The spin population of K in quartet KGe from energy bounds alone

KGe has a bond of 3.11 Å, with z pointing from K to Ge. Ĥ is the Coulomb Hamiltonian of 5 electrons (46 more are frozen) in 8 orbitals: 12σ² 13σ¹ 6π² of Hartree–Fock (ROHF) in def2-TZVP, and the 4 virtual combinations closest to the ANO-RCC-MB space. Its rounded integrals define a finite-basis problem, not the continuum one. Energies are in mEh, with totals counted from E(ROHF) = −2674.512 Eh. The spin-averaged Fock levels are 12σ −470 (87% on Ge), 13σ −49 (90% on Ge), 6π −36 (94% on Ge), 14σ 12 (95% on K), 7π 87 (93% on K) and 15σ 149 (82% on K). Percentages are uncertified weights of orbitals on atoms and, below, of vectors in excitations i → a of the ROHF determinant (only the largest are listed).

ψ is the lowest of 144 ⁴A₂ states (in C₂v), and A is the spin population of K, n↑ − n↓ on that atom for the largest S_z. Operators are projected on these states. Atomic orbitals are the valence ANO-RCC-MB functions, projected on the active orbitals and Löwdin-orthogonalized. Enclose ⟨A⟩ in ψ from the concavity of the lowest energy of Ĥ + λA, using a sharp floor under the second level and these trial states, found anew at each λ in fixed orbitals: configuration interaction truncated by excitation rank. Bounds are rounded outwards. Widths are taken from the printed bounds; other table entries, intermediate steps and diagnostics use unrounded values.

As exceptions, the worked example's bounds on ⟨A⟩, its δ, each λ* and ratios quoted in the text come from the printed numbers. The Ritz bound U is rounded up, and Temple's L down.

Shell by shell, ROHF gives 0.09348 (13σ) + 2×0.06659 (6π) ≈ 0.2267. A's spectrum lies between A₋ = −1 and A₊ = 4. With ψ as a trial state, the lowest ⁴A₂ level of Ĥ + λ(A − 0.23) obeys E₀(λ) ≤ E₀(0) + λ(⟨A⟩ − 0.23). So ⟨A⟩ is enclosed by a Ritz bound U ≥ E₀(0) and Temple's L = E − σ²/(β − E) ≤ E₀(±λ), where E and σ are a trial state's mean energy and spread. β is the second level (at λ = 0, 87% 13σ → 14σ) rounded down, and is proved by an untimed Cholesky factorization after lifting the lowest state. λ is in mEh.

CISD (59 functions) has U = −4.72. At λ = 20, L = −4.206 − 12.567²/(96 + 4.206) ≈ −5.79, so ⟨A⟩ ≥ 0.23 + (−5.79 + 4.72)/20 ≈ 0.17. At λ = −20, L = −7.192 − 10.057²/(67 + 7.192) ≈ −8.56, so ⟨A⟩ ≤ 0.23 + (−4.72 + 8.56)/20 ≈ 0.43.
λ | E | σ | β | L | ⟨A⟩
−100 | −42.91 | 15.3 | 9 | −47.43 | ≤ 0.66
−50 | −15.44 | 8.35 | 46 | −16.58 | ≤ 0.47
−20 | −7.19 | 10.1 | 67 | −8.56 | ≤ 0.43
−10 | −5.69 | 10.8 | 75 | −7.13 | ≤ 0.48
−5 | −5.15 | 11.1 | 78 | −6.63 | ≤ 0.62
0 | −4.73 | 11.4 | 82 | −6.24 | –
5 | −4.43 | 11.7 | 86 | −5.96 | ≥ −0.02
10 | −4.25 | 12.0 | 89 | −5.81 | ≥ 0.12
20 | −4.21 | 12.6 | 96 | −5.79 | ≥ 0.17
50 | −6.21 | 14.1 | 118 | −7.82 | ≥ 0.16
100 | −14.78 | 17.5 | 140 | −16.77 | ≥ 0.10

Summed over excited states, the uncertified curvature −E₀″(0) is χ = 2×0.269²/87 (87% 13σ → 14σ) + 2×0.404²/136 (91% 6π → 7π) + 2×0.158²/170 (87% 13σ → 15σ) + 2×0.179²/343 (82% 12σ → 15σ) + … ≈ 0.00483. If the uncertainty δ = U − L(0) = 1.52 and χ stayed constant, ±λ would give a width of 2δ/λ + χλ, which is least, 0.24, at λ* = √(3.04/0.00483) ≈ 25. Of the actual 0.26, rounding aside, about 55% comes from the errors of L, 40% from curvature and the rest from the error of U. Upper bounds E cannot replace L: doing so at λ = ±0.2 would claim [0.30059, 0.30156], and miss the true 0.29963.

For each trial space, trying round λ in a range set by λ*, the excitation gap and A's spread, and with the width in units of 0.0729, the distance from ROHF's 0.2267 to the uncertified true 0.2996:
trial | dimension | ms each | δ | λ* | best λ tried | lower | upper | width
ROHF | 1 | <0.1 | 34 | 120 | 100, −50 | −0.2 | 2.0 | 30
CIS | 14 | <0.1 | 32 | 120 | 100, −50 | −0.1 | 2.1 | 30
CISD | 59 | 0.1 | 1.5 | 25 | ±20 | 0.17 | 0.43 | 3.6
CISDT | 116 | 0.3 | 0.0078 | 1.8 | ±2 | 0.291 | 0.309 | 0.25
CISDTQ | 142 | 0.5 | 0.00060 | 0.50 | ±0.5 | 0.2972 | 0.3021 | 0.067

From CISD to CISDTQ, δ shrinks 2500-fold and the width 53-fold. The ROHF value, 0.22665, is first excluded by CISDT, and CISDTQ proves that correlation in this space raises ⟨A⟩ by 0.0705 to 0.0755. ⟨A⟩ is positive, as CISD is the first to prove. Of the uncertified shift, 0.0729, changes of spin occupation (chiefly 12σ +0.003, 13σ −0.009, 6π −0.009, 14σ +0.005 and 7π +0.008) supply 0.0125. The other 0.0604 is off-diagonal, A_pq times the spin density matrix, with its largest terms from 6π–7π (4×0.249×0.0229 ≈ 0.023), 13σ–14σ (2×0.211×0.0424 ≈ 0.018) and 12σ–15σ (2×0.325×0.0192 ≈ 0.012).

Varying K–Ge, with new orbitals but λ kept near its best value above, CISDTQ gives:
K–Ge | ROHF value | β − U | δ | λ | lower | upper
2.70 Å | 0.214 | 91 | 0.00082 | ±0.5 | 0.2758 | 0.2814
3.11 Å | 0.227 | 87 | 0.00060 | ±0.5 | 0.2972 | 0.3021
3.60 Å | 0.268 | 72 | 0.00051 | ±0.5 | 0.3507 | 0.3556
4.20 Å | 0.368 | 53 | 0.00052 | ±0.5 | 0.4600 | 0.4658
5.00 Å | 0.739 | 41 | 0.00017 | ±0.2 | 0.7822 | 0.7852

So ⟨A⟩ rises at each step from 2.70 Å to 5.00 Å.